Lattice gas on a chain with the infinite-range repulsion 256(3/4)ʳ, altered at short range

Each site of an infinite chain holds at most one classical particle, and every pair at distance r costs V(r) = 256(3/4)ʳ, except that V(1) = 144 and V(3) = 144. Bound the least energy per site, E₀, over all configurations of density θ = 1/4, 6/11, 2/3 or 3/4.

Bounds, including those on the terms of a sum, are rounded outwards (lower ones down, upper ones up). Gaps come from the printed bounds.

Number the particles along the chain. The distance from one to its k-th successor is an integer with mean k/θ. If a potential U is convex, Jensen's inequality says that it costs least when that distance takes only the two nearest integers. Summing over k gives Hubbard's lower bound.

Here V = 144, 144, 144, 81, 243/4, 729/16, … is not convex, as its second difference is −63 at r = 3. The greatest convex U below V differs from it in U(2) = 123 and U(3) = 102.

Another bound treats distances below R exactly, by a linear program over the frequencies of R-site windows. The positive tail can be dropped, or kept as a convex potential by extending it linearly inwards. For R = 4 the extension is 567/4, 243/2 and 405/4 at r = 1, 2 and 3, which leaves 9/4, 45/2 and 171/4 for the windows. Hubbard's bound on the convex part is then added to theirs.

At θ = 1/4, k = 1 costs at least U(4) = 81 per particle. Each further step in k adds 4 to the distances, and all those terms add at least 37.491. The sum, times θ, gives E₀ ≥ 29.622. Particles at ⌊k/θ⌋ repeat 1000 and have just these distances, at all of which U = V, so they are a ground state, and the same series, rounded up, gives E₀ ≤ 29.623.

At θ = 6/11, k = 1 to 6 cost at least (U(1) + 5U(2))/6 = 126.5, (U(3) + 2U(4))/3 = 88, (U(5) + U(6))/2 ≥ 53.156, (2U(7) + U(8))/3 ≥ 31.324, (5U(9) + U(10))/6 ≥ 18.420 and U(11) ≥ 10.812 per particle. Each further 6 in k adds 11 to the distances, and all those terms add at least 15.686. The sum, times θ, gives E₀ ≥ 187.58. The most even pattern, 11010101010 repeated, has E ≤ 204.77. Repeating 11100111000 does better, with E ≤ 197.27. So Hubbard's bound leaves a gap of 4.9% of that energy. The table gives the lower bounds from windows, with their gaps.

R | tail dropped | tail kept
4 | 91.63 (54%) | 195.35 (0.97%)
6 | 135.40 (31%) | 195.35 (0.97%)
8 | 166.07 (16%) | 196.45 (0.42%)
10 | 177.19 (10%) | 196.89 (0.19%)

So 196.89 ≤ E₀ ≤ 197.27.

At θ = 2/3, k = 1 to 2 cost at least (U(1) + U(2))/2 = 133.5 and U(3) = 102 per particle. Each further 2 in k adds 3 to the distances, and all those terms add at least 201.405. The sum, times θ, gives E₀ ≥ 291.27. The most even pattern, 110 repeated, has E ≤ 326.28. Repeating 111100 does better, with E ≤ 313.73. So Hubbard's bound leaves a gap of 7.2%.

R | tail dropped | tail kept
4 | 160.00 (49%) | 312.27 (0.47%)
6 | 225.37 (28%) | 312.39 (0.43%)
8 | 265.32 (15%) | 312.75 (0.31%)
10 | 286.74 (8.6%) | 313.37 (0.11%)

So 313.37 ≤ E₀ ≤ 313.73.

At θ = 3/4, k = 1 to 3 cost at least (2U(1) + U(2))/3 = 137, (U(2) + 2U(3))/3 = 109 and U(4) = 81 per particle. Each further 3 in k adds 4 to the distances, and all those terms add at least 174.497. The sum, times θ, gives E₀ ≥ 376.12. The most even pattern, 1110 repeated, has E ≤ 407.63. No period of up to 18 sites does better. So Hubbard's bound leaves a gap of 7.7%.

R | tail dropped | tail kept
4 | 216.00 (47%) | 407.62 (0.0025%)
6 | 301.27 (26%) | 407.62 (0.0025%)
8 | 346.99 (15%) | 407.62 (0.0025%)
10 | 375.25 (7.9%) | 407.62 (0.0025%)

So 407.62 ≤ E₀ ≤ 407.63, which meet to within rounding.

The linear programs took 0.6 s.